Cutting a ring of 11 sites into fragments: lower bounds in the Hubbard model

The 11 sites have one orbital each, and the 11 bonds are 1–2–…–11 and 1–11. The Hamiltonian is H = −t Σ hᵢⱼ + U Σ nᵢ↑nᵢ↓, where hᵢⱼ = Σσ (c†ᵢσ cⱼσ + h.c.) hops along a bond. Here t = −1 and U = 8, so energies are in units of |t|.

We bound E₀, the lowest energy of this finite lattice model with 10 electrons, using interacting pieces of at most four sites.

Bounds are rounded outwards (lower ones down, upper ones up). Gaps and percentages come from the printed numbers.

From above, the best determinant found, with Sᶻ = 1, gives −3.602 and a Lanczos vector of spin 0 over 213,444 determinants gives E₀ ≤ −5.129, with a hopping energy of −7.93. For a lower bound, put xᵢ = nᵢ − 1 and qᵢ = xᵢ²/2. Since Σxᵢ = −1, the on-site terms equal 8Σqᵢ − 4, and any multiple μ(Σxᵢ + 1) can be subtracted. If H is cut into pieces, E₀ is at least the sum of their lowest eigenvalues, each taken over all electron numbers N and spins S (Anderson's bound).

Start with the bonds. Each term is shared equally among those of the 11 pieces that contain it. Here μ = −3.6, which leaves a constant of −0.4. Like pieces share a row.

piece | how many | N, S | energy ≥
h₁₂ + 4(q₁ + q₂) + 1.8(x₁ + x₂) | 11 | 2, 0 | −0.829

So E₀ ≥ −0.4 − 11×0.829 = −9.519.

The next table tunes the shares, then adds a free-electron piece that spans the whole graph (its minimum is −Σ|one-electron levels|), and then lets overlapping pieces trade terms Sᵢ·Sⱼ, xᵢxⱼ and longer hops that cancel in the sum. Each entry has its own tuned μ.

pieces | how many | sites in each | equal | tuned | free piece | trades | gap/hopping energy | seconds
bonds | 11 | 2 | −9.46 | −9.46 | −9.35 | −9.35 | 53% | 0.1
stars (a site and its neighbours) | 11 | 3 | −6.83 | −6.59 | −6.59 | −6.59 | 18% | 0.2
connected sets of four | 11 | 4 | −6.50 | −6.03 | −6.03 | −6.03 | 11% | 0.3

For the connected sets of four, the three steps remove 34%, 0% and 0% of the equal shares' gap.

Here is a whole certificate on the connected sets of four, with the shares from the column “tuned” rounded. Here μ = −2.64, which leaves a constant of −1.36. Copies are images under the symmetries of H. A piece's slack is its mean in the symmetry-averaged trial state less its bound.

piece | copies | N, S | energy ≥ | slack
0.27(h₁₂ + h₃₄) + 0.46h₂₃ + 1.07(q₁ + q₄) + 2.93(q₂ + q₃) + 0.39(x₁ + x₄) + 0.93(x₂ + x₃) | 11 | 3, 1/2 | −0.426 | 0.083

So E₀ ≥ −1.36 − 11×0.426 = −6.046. The best entry in the table of all the cuts gives −6.03 ≤ E₀ ≤ −5.129.